Gap of a valence-bond solid of spins 3/2, 1 and 2

An infinite chain repeats the sites A, B, C, D, E, F, of spins 3/2, 1, 3/2, 2, 2, 2. H = Σhᵢ has P(5/2) on AB, P(5/2) on BC, P(5/2) + 2P(7/2) on CD, P(3) + 2P(4) on DE, P(3) + 2P(4) on EF and P(5/2) + 2P(7/2) on FA, where P(J) projects two neighbours on total spin J. Bound the bulk gap Δ.

All bounds are rounded outwards (lower ones down, upper ones up). The percentage width comes from the printed bounds, as does the percentage after “at least”, which is rounded down.

The ground state Ω has n = 1, 1, 2, 2, 2, 2 spin-½ singlets on AB, BC, CD, DE, EF, FA, which caps J at 3/2, 3/2, 3/2, 2, 2, 3/2, and is unique by the AKLT argument. With x = Sᵢ·Sᵢ₊₁:
AB, BC: J = 1/2, 3/2, 5/2 has x = −5/2, −1, 3/2, so h = (2x + 5)(x + 1)/20
CD, FA: J = 1/2, 3/2, 5/2, 7/2 has x = −9/2, −3, −1/2, 3, so h = −(2x + 9)(x + 3)(5x − 29)/630
DE, EF: J = 0, 1, 2, 3, 4 has x = −6, −5, −3, 0, 4, so h = −(x + 6)(x + 5)(x + 3)(5x − 28)/2520

Upper bounds. The single mode ΣuᵢSᵢᶻΩ is orthogonal to Ω. Sᵢᶻ raises a bond's total spin J by at most 1, so the bond costs K|uᵢ − uᵢ₊₁|², with K the product of the top J's probability, the mean squared matrix element and the first penalty. Correlations are ⟨SᵢᶻSⱼᶻ⟩ = (Sᵢ+1)(Sⱼ+1)/3 times −n/(n+2) for each bond between.
bond | J: probability | squared element | K | −n/(n+2)
AB | 1/2: 4/9, 3/2: 5/9 | 3/2 → 5/2: 3/10 | 1/6 | −1/3
BC | 1/2: 4/9, 3/2: 5/9 | 3/2 → 5/2: 3/10 | 1/6 | −1/3
CD | 1/2: 1/2, 3/2: 1/2 | 3/2 → 5/2: 7/10 | 7/20 | −1/2
DE | 0: 1/5, 1: 9/20, 2: 7/20 | 2 → 3: 4/5 | 7/25 | −1/2
EF | 0: 1/5, 1: 9/20, 2: 7/20 | 2 → 3: 4/5 | 7/25 | −1/2
FA | 1/2: 1/2, 3/2: 1/2 | 3/2 → 5/2: 7/10 | 7/20 | −1/2
For uᵢ = (−1)ⁱ a cell has energy 478/75 and squared norm 4648/143, so Δ ≤ 0.197. Multiplying uᵢ by 1, 1, 1, 1, 2, 1 on A, B, C, D, E, F changes these to 688/75 and 628/13, so Δ ≤ 0.190. Optimizing a plane wave that alters Ω's matrix-product tensors on 1, 2, 3 sites (27, 107, 395 parameters, 0.7 s) gives Δ ≤ 0.190, 0.1589, 0.1569 at a phase per cell of 0. On 2 sites, waves with Sᶻ = 0, 1, 2 give 0.1589, 0.1589, 0.440.

On three sites the penalized spins of the two bonds overlap by 6j symbols. The lowest sectors of h₁ + h₂ with several states in which both bonds can be penalized:
sites | total spin | bond spins | overlaps | least nonzero level
ABC | 1 | 5/2 × 5/2 | [[1/10]] | 9/10
ABC | 2 | 5/2 × 5/2 | [[3/10]] | 7/10
ABC | 3 | 5/2 × 5/2 | [[3/5]] | 2/5
BCD | 3/2 | 5/2 × 5/2 | [[3/10]] | 7/10
BCD | 5/2 | 5/2 × 5/2,7/2 | [[6√14/35,1/√35]] | 175E³ − 700E² + 793E − 196 = 0, E = 0.3411
BCD | 7/2 | 5/2 × 5/2,7/2 | [[3√105/35,2√70/35]] | 35E² − 140E + 132 = 0, E = (70 − 2√70)/35
CDE | 3/2 | 5/2,7/2 × 3 | [[3√21/35], [√7/35]] | 175E³ − 700E² + 846E − 294 = 0, E = 0.6031
CDE | 5/2 | 5/2,7/2 × 3,4 | [[13√14/70,3√30/70], [3√42/70,√10/70]] | 12250E⁴ − 73500E³ + 149995E² − 113420E + 18816 = 0, E = 0.2265
CDE | 7/2 | 5/2,7/2 × 3,4 | [[2√105/35,4/7], [√70/14,√6/14]] | 245E³ − 1470E² + 2736E − 1539 = 0, E = 1.057
DEF | 1 | 3 × 3 | [[1/5]] | 4/5
DEF | 2 | 3,4 × 3,4 | [[1/2,3√7/70], [3√7/70,1/70]] | (350E² − 865E + 336)(350E² − 1235E + 1056) = 0, E = 0.4827
DEF | 3 | 3,4 × 3,4 | [[7/10,√21/14], [√21/14,1/14]] | (70E² − 151E + 24)(70E² − 269E + 240) = 0, E = 0.1728
FAB has the same least levels as BCD.
EFA has the same least levels as CDE.
Over all sectors, listed or not, the nonzero levels are at least 2/5 on ABC; 0.3411 on BCD and FAB; 0.2264 on CDE and EFA; 0.1727 on DEF. As H² ≥ Σ(hᵢ + hᵢ₊₁)² − Σhᵢ², and h² is at most its largest weight times h, H² ≥ γH holds with γ, set by DE, equal to 0.2264 + 0.1727 − 2, which is not positive.

Lower bounds. Let εₘ be the least nonzero level of m consecutive terms with open ends. Terms more than 1 apart commute, so their products are ≥ 0, and ‖h‖ ≤ 2. Squaring the block and adding its translates, as Knabe did, then gives Δ ≥ (mεₘ − 2)/(m − 1), which no length below makes positive. More flexibly, a semidefinite program makes Σᵢⱼhᵢhⱼ/(m − |i − j|) − γΣhᵢ/m + Y⊗1 − 1⊗Y ≥ 0 on the block, where Y acts on the excited states of m − 1 terms, within each total spin. Over all translates Y cancels and only distant products are missing, so H² ≥ γH and Δ ≥ γ.
m | largest matrix | εₘ ≥ | its total spin and sites | unknowns in Y | γ | seconds
2 | 5 | 0.1727 | 3, DEF | 10 | fails (≈ −0.50) | 0.07
3 | 15 | 0.1741 | 3/2, CDEF | 125 | 0.0672 | 0.6
4 | 52 | 0.1665 | 2, CDEFA | 1524 | 0.1495 | 2
5 | 147 | 0.1697 | 2, BCDEFA | – | not run | 0.4

What mattered at m = 4. Each version of that inequality is limited by a worst block state (uncertified), whose products at distance 0, 1, … add up to about the best γ, in units of its energy. With Y = 0 it has 16, 34, 34, 16% of its energy on successive terms, whereas Y forces equal shares, on average over where the block starts.
version | % of its energy in the leading parts of h | products by distance | γ
Y = 0 | DE(3): 33.2, EF(3): 33.2, CD(5/2): 15.2, FA(5/2): 15.2, the rest: 3.2 | 1.032, −1.248, 0.156, 0.003 | none
no products beyond distance 1 | DE(3): 26, EF(3): 26, CD(5/2): 15, FA(5/2): 15, the rest: 18 | 1.047, −1.162 | none
full | DE(3): 28, EF(3): 28, CD(5/2): 15, FA(5/2): 15, the rest: 14 | 1.023, −1.006, 0.129, 0.004 | 0.1495

So 0.1495 ≤ Δ ≤ 0.1569, a width of 4.7% of the upper bound. The bound from the best explicit u above is too high by at least 21%.